Effective mass along ∇y from the ground state's density, in a centred rectangular lattice with plane group c2mm

In the infinite continuum, H = −∇² + (∇²√ρ)/√ρ has ground state √ρ, where

ρ = 1 + 0.9 C₁
C₁ = cos x cos y

The coordinates are the phases of the reciprocal basis vectors, in which ∇² = ∂x² + 0.75∂y². For small k along ∇y the lowest band is φ|k|². Bound φ = m/m*, which is also a mean-field condensate's superfluid fraction at this density.

Bounds are rounded outwards (lower ones down, upper ones up). Percentages come from the printed numbers.

For periodic u, the state √ρ exp(iκ(y + u)) has energy κ²J, where J = ⟨ρ|∇(y + u)|²⟩ is a mean over the cell. The best u is exact to order κ², so φ = min J/0.75. Term by term, 0.1 ≤ ρ ≤ 1.9, so φ ≥ 0.1. By Cauchy–Schwarz, any conserved current also gives a lower bound. A uniform one gives φ ≥ 1/⟨1/ρ⟩ ≥ 0.68, and straight streamlines (Leggett) the mean of each line's harmonic mean, φ ≥ 0.74. At fixed y, ρ averages to 1, so no u(y) improves on φ ≤ 1.

Any u has a residual r = ∇·ρ∇(y + u), and correcting it would lower J by exactly ⟨r (−∇·ρ∇)⁻¹ r⟩. Replacing ρ there by its extremes puts the minimum between J − R/0.1 and J − R/1.9, where R = ⟨r (−∇²)⁻¹ r⟩. These three waves are needed, with −∇²f = tf:

wave | t | mean square
f₁ = cos x sin y | 1.75 | 1/4
f₂ = sin 2y | 3 | 1/2
f₃ = cos 2x sin 2y | 7 | 1/4

∇y·∇C₁ = −0.75 f₁. So u = 0 has r = −0.675 f₁ and R = 0.675²×(1/4)/1.75 ≈ 0.06509, giving 0.132 ≤ φ ≤ 0.955, which gains nothing from below. Next vary u in f₁.

−∇·(C₁∇f₁) = (3/8) f₂ + (7/8) f₃

With coefficient c₁, J = 0.75 + 0.3375 c₁ + 0.4375 c₁². Near its minimum, u = −0.39 f₁ has J ≈ 0.6849 and
r = 0.0075 f₁ + 0.131625 f₂ + 0.307125 f₃.
Then R ≈ 0.00626 (53.8% from f₃, 46.1% from f₂ and the rest from f₁), so 0.829 ≤ φ ≤ 0.909. The best u has the symmetry of ∇y·∇ρ, and all such waves up to a cutoff give:

symmetrized waves in u | J/0.75 ≤ | φ ≥ | φ ≤ | width/(1 − φ) | time
1 with t ≤ 1.75 | 0.914 | 0.831 | 0.909 | 79% | 1 ms
3 with t ≤ 7 | 0.905 | 0.887 | 0.904 | 17% | 0.9 ms
7 with t ≤ 15.75 | 0.9020 | 0.8985 | 0.9018 | 3.3% | 0.9 ms
16 with t ≤ 31.75 | 0.90133 | 0.90109 | 0.90132 | 0.23% | 0.8 ms
36 with t ≤ 79 | 0.9012755 | 0.9012666 | 0.9012751 | 0.0086% | 6 ms
80 with t ≤ 175 | 0.90127315 | 0.90127302 | 0.90127314 | 0.00012% | 4 ms

So 1.10954155 ≤ m*/m ≤ 1.10954171. Second order in ρ − 1 gives 1 − 0.06509/0.75, which is provably too high, by about 12% of 1 − φ. Along ∇x, φ lies in [0.8653, 0.8654], so that direction is heavier.

Changing the modulation gives:

ρ | second order | certified φ
1 + 0.45 C₁ | 0.9783 | [0.9777, 0.9778]